An electron in an island with two mirror planes and 9 facets

In nm, the crystal is cut out by z ≥ 0, x ≤ 4, x + z ≤ 6, y + z ≤ 7 and y + 2z ≤ 8, with their images under sign changes of x and y. Bound the lowest eigenvalue λ of the continuum −∇² with hard walls, and the confinement energy 38.1λ/m meV for an effective mass of m = 0.13 electron masses.

Bounds are rounded outwards (lower ones down, upper ones up). Gaps, percentages and energies in meV come from the printed bounds.

facet | copies | corners | area | distance from (0, 0, 2) | copies×area/distance
z = 0 | 1 | (−4, −7, 0), (4, −7, 0), (4, 7, 0), (−4, 7, 0) | 112 | 2 | 56
x = 4 | 2 | (4, −7, 0), (4, 7, 0), (4, 6, 1), (4, 4, 2), (4, −4, 2), (4, −6, 1) | 23 | 4 | 23/2
x + z = 6 | 2 | (4, −4, 2), (4, 4, 2), (2, 0, 4) | 8√2 | 2√2 | 8
y + z = 7 | 2 | (−4, 7, 0), (−4, 6, 1), (4, 6, 1), (4, 7, 0) | 8√2 | 5√2/2 | 32/5
y + 2z = 8 | 2 | (−2, 0, 4), (2, 0, 4), (4, 4, 2), (4, 6, 1), (−4, 6, 1), (−4, 4, 2) | 20√5 | 4√5/5 | 50

The volume is 224/3 + 184/3 + 64/3 + 80/3 + 160/3 = 712/3, and a ball of that volume has a lower level (Faber–Krahn), so λ ≥ 0.6690. A trial state that is constant on scaled copies of the surface gives λ ≤ π²Σ(area/distance)/(3×volume) ≈ π²×131.90/(3×237.33), at most 1.829.

The section at height z has the area S = 112 − 16z for 0 ≤ z ≤ 1, 128 − 32z for 1 ≤ z ≤ 2 and 192 − 80z + 8z² for 2 ≤ z ≤ 4. By Faber–Krahn in the plane it costs at least V = (2.4048255…)²π/S, so the lowest level of −f″ + Vf is a lower bound. With each slab's least V, integrate −f″ + Vf = 0.953f downwards from f(4) = 0:

down to z | largest S | V ≥ | −f′/f
3.75 | 4.500 | 4.03 | 4.25
3.5 | 10.00 | 1.81 | 2.18
3.25 | 16.50 | 1.10 | 1.44
3 | 24.00 | 0.757 | 1.02
2.75 | 32.50 | 0.559 | 0.732
2.5 | 42.00 | 0.432 | 0.507
2.25 | 52.50 | 0.346 | 0.313
2 | 64.00 | 0.283 | 0.133
1.75 | 72.00 | 0.252 | −0.044
1.5 | 80.00 | 0.227 | −0.231
1.25 | 88.00 | 0.206 | −0.446
1 | 96.00 | 0.189 | −0.722
0.75 | 100.0 | 0.181 | −1.13
0.5 | 104.0 | 0.174 | −1.85
0.25 | 108.0 | 0.168 | −3.88
0 | 112.0 | 0.162 | −298

With no node, λ ≥ 0.953. Among states even under x → −x and y → −y, Liu's Crouzeix–Raviart bound (15827 faces) puts the first two levels above 1.08 and 1.96. Given the second, Lehmann–Goerisch turns each Ritz upper bound into a lower one, here with polynomials on 69 tetrahedra:

degree | functions | lower | upper | gap/upper | time
2 | 83 | 1.15 | 1.29 | 11% | 20 ms
3 | 288 | 1.2330 | 1.2389 | 0.48% | 40 ms
4 | 694 | 1.23629 | 1.23693 | 0.052% | 0.1 s
6 | 2385 | 1.236674 | 1.236738 | 0.0052% | 0.7 s

With 1.236674 ≤ λ ≤ 1.236738, the energy is 362.440 to 362.460 meV, of which Faber–Krahn proves 54% and the slices 77%. The lowest level that is odd under x → −x lies in [1.7715, 1.7743], by the same method, so it is 156.72 to 157.57 meV higher. The lowest level that is odd under y → −y lies in [1.8988, 1.9018], by the same method, so it is 194.03 to 194.94 meV higher.